Exactly solvable pieces for the SU(4) Heisenberg model on the Cairo pentagonal lattice with the diagonals of its pentagons, J = (1, 1, 1, 1, 1/2)

SU(4) spins, each with four colours, sit on the infinite Cairo pentagonal lattice with the diagonals of its pentagons. Its 2D cell has six sites (A1, A2, B1 to B4), and B3(0,1) is B3 shifted by (0,1) cells. Each cell's 30 bonds form five symmetry classes:
class 1, J₁ = 1: A1–B1, A1–B2, A1–B3(0,1), A1–B4(1,0), A2–B1(−1,0), A2–B2, A2–B3, A2–B4(0,−1) (making a connected net)
class 2, J₂ = 1: B1–B3, B2–B4 (making dimers)
class 3, J₃ = 1: A1–A2, A1–A2(1,0), A1–A2(0,1), A1–A2(1,1) (diagonals, making a connected net)
class 4, J₄ = 1: B1–B2, B1–B2(1,0), B1–B4(1,0), B1–B4(1,−1), B2–B3, B2–B3(0,1), B3–B4(0,−1), B3–B4(1,−1) (diagonals, making a connected net)
class 5, J₅ = 1/2: A1–B1(0,1), A1–B2(1,0), A1–B3, A1–B4, A2–B1, A2–B2(0,−1), A2–B3(−1,0), A2–B4 (diagonals, making a connected net)
H = Σ J Pᵢⱼ counts each bond once, and Pᵢⱼ swaps two sites' colours. Bound the ground-state energy per site, e.

Decimal bounds are rounded outwards (lower ones down, upper ones up). Gaps and percentages come from the printed numbers.

Let pₖ be the mean of ⟨P⟩ over class k. The classes have 4/3, 1/3, 2/3, 4/3 and 4/3 bonds per site, so e = (4/3)p₁ + (1/3)p₂ + (2/3)p₃ + (4/3)p₄ + (2/3)p₅. An operator inequality on a small piece, averaged over its symmetry copies, constrains p₁, p₂, p₃, p₄ and p₅ in any state. Minimizing e under such constraints gives a lower bound. A piece's sites are numbered as listed. The sum C of all swaps within a set equals Σ (column − row) over the boxes of its Young diagram, which has at most four rows, and subsets' diagrams combine by the Littlewood–Richardson rule. Diagrams are given by row lengths, in the order of the C terms.

Single bonds allow −1 ≤ p₁, p₂, p₃, p₄, p₅ ≤ 1, so e ≥ −13/3, with the optimum p = (−1, −1, −1, −1, −1).

Stars.
(a) On the eight-arm star {A1, A2, B1, B2, A2(1,0), A2(0,1), B3(0,1), B4(1,0), A2(1,1)}, P₁₂+P₁₃+P₁₄+P₁₅+P₁₆+P₁₇+P₁₈+P₁₉ = C(1…9) − C(2…9) has minimum −3, at [3,3,2,1] [3,3,2] (C = −3, 0), [4,2,2,1] [4,2,2] (C = −1, 2), [4,3,1,1] [4,3,1] (C = 1, 4) and others, and next −2. Its bonds 1–3, 1–4, 1–7, 1–8 (class 1) and 1–2, 1–5, 1–6, 1–9 (class 3) give 4p₁ + 4p₃ ≥ −3, which the last optimum's −8 violates.
(b) On the nine-arm star {B1, A1, A2, B2, B3, A1(0,−1), A2(1,0), B2(1,0), B4(1,0), B4(1,−1)}, P₁₂+P₁₃+P₁₄+P₁₅+P₁₆+P₁₇+P₁₈+P₁₉+P₁,₁₀ = C(1…10) − C(2…10) has minimum −3, at [3³,1] [3³] (C = −3, 0), [4,3,2,1] [4,3,2] (C = 0, 3), [4,4,1,1] [4,4,1] (C = 3, 6) and others, and next −2. Its bonds 1–2, 1–7 (class 1), 1–5 (class 2), 1–4, 1–8, 1–9, 1–10 (class 4) and 1–3, 1–6 (class 5) give 2p₁ + p₂ + 4p₄ + 2p₅ ≥ −3, which the last optimum's −9 violates.
By (a) and (b), e = (1/6)(4p₁ + 4p₃) + (1/3)(2p₁ + p₂ + 4p₄ + 2p₅) ≥ −1/2 − 1 = −3/2, now at p = (−3/4, 0, 0, −3/8, 0).

Simplices.
(c) On the 5-site simplex {A1, A2, B1, B2, B3}, P₁₂+P₁₃+P₁₄+P₁₅+P₂₃+P₂₄+P₂₅+P₃₄+P₃₅+P₄₅ = C(1…5) has minimum −5, at [2,1³], and next −2, at [2,2,1]. Its bonds 1–3, 1–4, 2–4, 2–5 (class 1), 3–5 (class 2), 1–2 (class 3), 3–4, 4–5 (class 4) and 1–5, 2–3 (class 5) give 4p₁ + p₂ + p₃ + 2p₄ + 2p₅ ≥ −5, which the last optimum's −15/4 satisfies.
They gain nothing, as p = (−3/4, 0, 0, −3/8, 0) still satisfies all 11 inequalities kept for these pieces. The others aren't listed here.

Complete multipartite pieces.
(d) On the complete bipartite graph of 2 + 3 sites {B1, B3(1,0), A2(1,0), B2(1,0), B4(1,−1)}, P₁₃+P₁₄+P₁₅+P₂₃+P₂₄+P₂₅ = C(1…5) − C(3…5) − C(1,2) has minimum −4, at [2,1³] [2,1] [1,1] (C = −5, 0, −1), and next −3, for example at [2,1³] [1³] [2] (C = −5, −3, 1). Its bonds 1–3, 2–3 (class 1) and 1–4, 1–5, 2–4, 2–5 (class 4) give 2p₁ + 4p₄ ≥ −4, which the last optimum's −3 satisfies.
They gain nothing, as p = (−3/4, 0, 0, −3/8, 0) still satisfies all 69 inequalities kept for these pieces. The others aren't listed here.

Pieces with weighted inner bonds gain nothing, as p = (−3/4, 0, 0, −3/8, 0) still satisfies all 1463 inequalities kept for these pieces, which aren't listed here.

Trial states give upper bounds.
A group of n sites, antisymmetrized in n colours, has P = −1 inside. Between groups of n and m sites with s colours in common, ⟨P⟩ = s/(nm).
Colour {A1, B4(1,0), A2(1,1)} with 1,2,3, {B1, B2, B3} with 2,3,4, {B4, A1(−1,0), B1(−1,0)} with 1,3,4 and {A2(0,1), B2(0,1), B3(0,1)} with 1,2,4, and repeat by (1,1) and (1,−1). Then p₁ = (6 × (−1) + 10 × 2/9)/16 = −17/72, p₂ = (−1 + 3 × 2/9)/4 = −1/12, p₃ = (−1 + 6 × 2/9 + 1/3)/8 = 1/12, p₄ = (4 × (−1) + 12 × 2/9)/16 = −1/12 and p₅ = 2/9, so e ≤ −1/4 = −0.25.
Colour {A1, B4, A2(0,1), B3(0,1)} with 1,2,3,4, {A2, B1, B2, B3} with 1,2,3,4 and {A1(0,1), B1(0,1), B2(1,1), B4(1,1)} with 1,2,3,4, and repeat by (1,0) and (0,2). Then p₁ = (7 × (−1) + 9 × 1/4)/16 = −19/64, p₂ = (2 × (−1) + 2 × 1/4)/4 = −3/8, p₃ = (−1 + 7 × 1/4)/8 = 3/32, p₄ = (5 × (−1) + 11 × 1/4)/16 = −9/64 and p₅ = (3 × (−1) + 13 × 1/4)/16 = 1/64, so e ≤ −61/96 < −0.6354.
Random colours have e = 13/12, and the second state gains 55/32 on that.

Each row keeps the pieces above it, except in the last column. Gaps run from the exact fractions above to the −61/96 of the second state, relative to that gain.
pieces added | inequalities kept for these pieces (the strongest for each left side) | e ≥ | gap | e ≥ from these and single bonds
single bonds | 10 | −4.3334 | 215% | −4.3334
stars | 57 | −1.5000 | 50% | −1.5000
simplices | 11 | −1.5000 | 50% | −2.6667
complete multipartite pieces | 69 | −1.5000 | 50% | −2.1334
pieces with weighted inner bonds | 1463 | −1.5000 | 50% | −1.8889
The last column also rests on:
  3p₁ + p₂ + 2p₃ + p₄ + p₅ ≥ −4, from equal weights on the complete bipartite graph of 2 + 4 sites {A1, B3, A2, B1, B2, A2(1,0)}
  4p₁ + p₂ + 2p₃ + 3p₄ + 3p₅ ≥ −5, from equal weights on the complete multipartite graph of 1 + 1 + 6 sites {A1, B1, A2, B2, B3, A2(1,0), B2(1,0), B4(1,0)}
  10p₁ + 3p₂ + 2p₃ + 12p₄ + 6p₅ ≥ −15, from weights 3 (1–2, 1–3, 1–4, 1–5, 1–6, 2–3, 2–4, 2–5, 2–6) and 2 (4–5, 4–6, 5–6) on the 6-site piece {B1, B3, B4(1,−1), A1, A2, B2}
  7p₁ + 2p₂ + 2p₃ + 6p₄ + 4p₅ ≥ −9, from weights 2 (1–3, 1–4, 1–5, 1–6, 1–7, 2–3, 2–4, 2–5, 2–6, 2–7) and 1 (1–2) on the 7-site piece {A1, B1, B2, B3, A2(1,0), B2(1,0), B4(1,0)}
  4p₁ + 4p₃ + 8p₄ + 4p₅ ≥ −8, from weights 2 (1–2, 1–3, 1–4, 1–5, 1–6, 1–7, 1–8, 1–9) and 1 (6–8, 6–9, 7–8, 7–9) on the 9-site piece {B1, B2, B2(1,0), B4(1,0), B4(1,−1), A1, A1(0,−1), A2, A2(1,0)}
  8p₁ + 8p₃ + 4p₄ ≥ −8, from weights 2 (1–2, 1–3, 1–4, 1–5, 1–6, 1–7, 1–8, 1–9) and 1 (6–8, 6–9, 7–8, 7–9) on the 9-site piece {A1, A2, A2(1,0), A2(0,1), A2(1,1), B1, B3(0,1), B2, B4(1,0)}
  for simplices, e = (1/3)p₃ + (2/3)p₄ + (1/3)(4p₁ + p₂ + p₃ + 2p₄ + 2p₅) ≥ −1/3 − 2/3 − 5/3 = −8/3
  for complete multipartite pieces, e = (1/15)p₂ + (2/15)p₃ + (1/6)(2p₁ + 4p₄) + (1/15)(3p₁ + p₂ + 2p₃ + p₄ + p₅) + (1/5)(4p₁ + p₂ + 2p₃ + 3p₄ + 3p₅) ≥ −1/15 − 2/15 − 2/3 − 4/15 − 1 = −32/15
  for pieces with weighted inner bonds, e = (2/27)p₂ + (1/27)(10p₁ + 3p₂ + 2p₃ + 12p₄ + 6p₅) + (2/27)(7p₁ + 2p₂ + 2p₃ + 6p₄ + 4p₅) + (1/27)(4p₁ + 4p₃ + 8p₄ + 4p₅) + (1/27)(8p₁ + 8p₃ + 4p₄) ≥ −2/27 − 5/9 − 2/3 − 8/27 − 8/27 = −17/9
Of the inequalities kept in all rows together, 1590 aren't printed above, as no bound in the table needs them.

So −1.5000 ≤ e ≤ −0.6354. The second state leaves slack 35/16 in (a) and 3/2 in (b). Multiplied by 1/6 and 1/3, that is 42% and 58% of the gap of 83/96.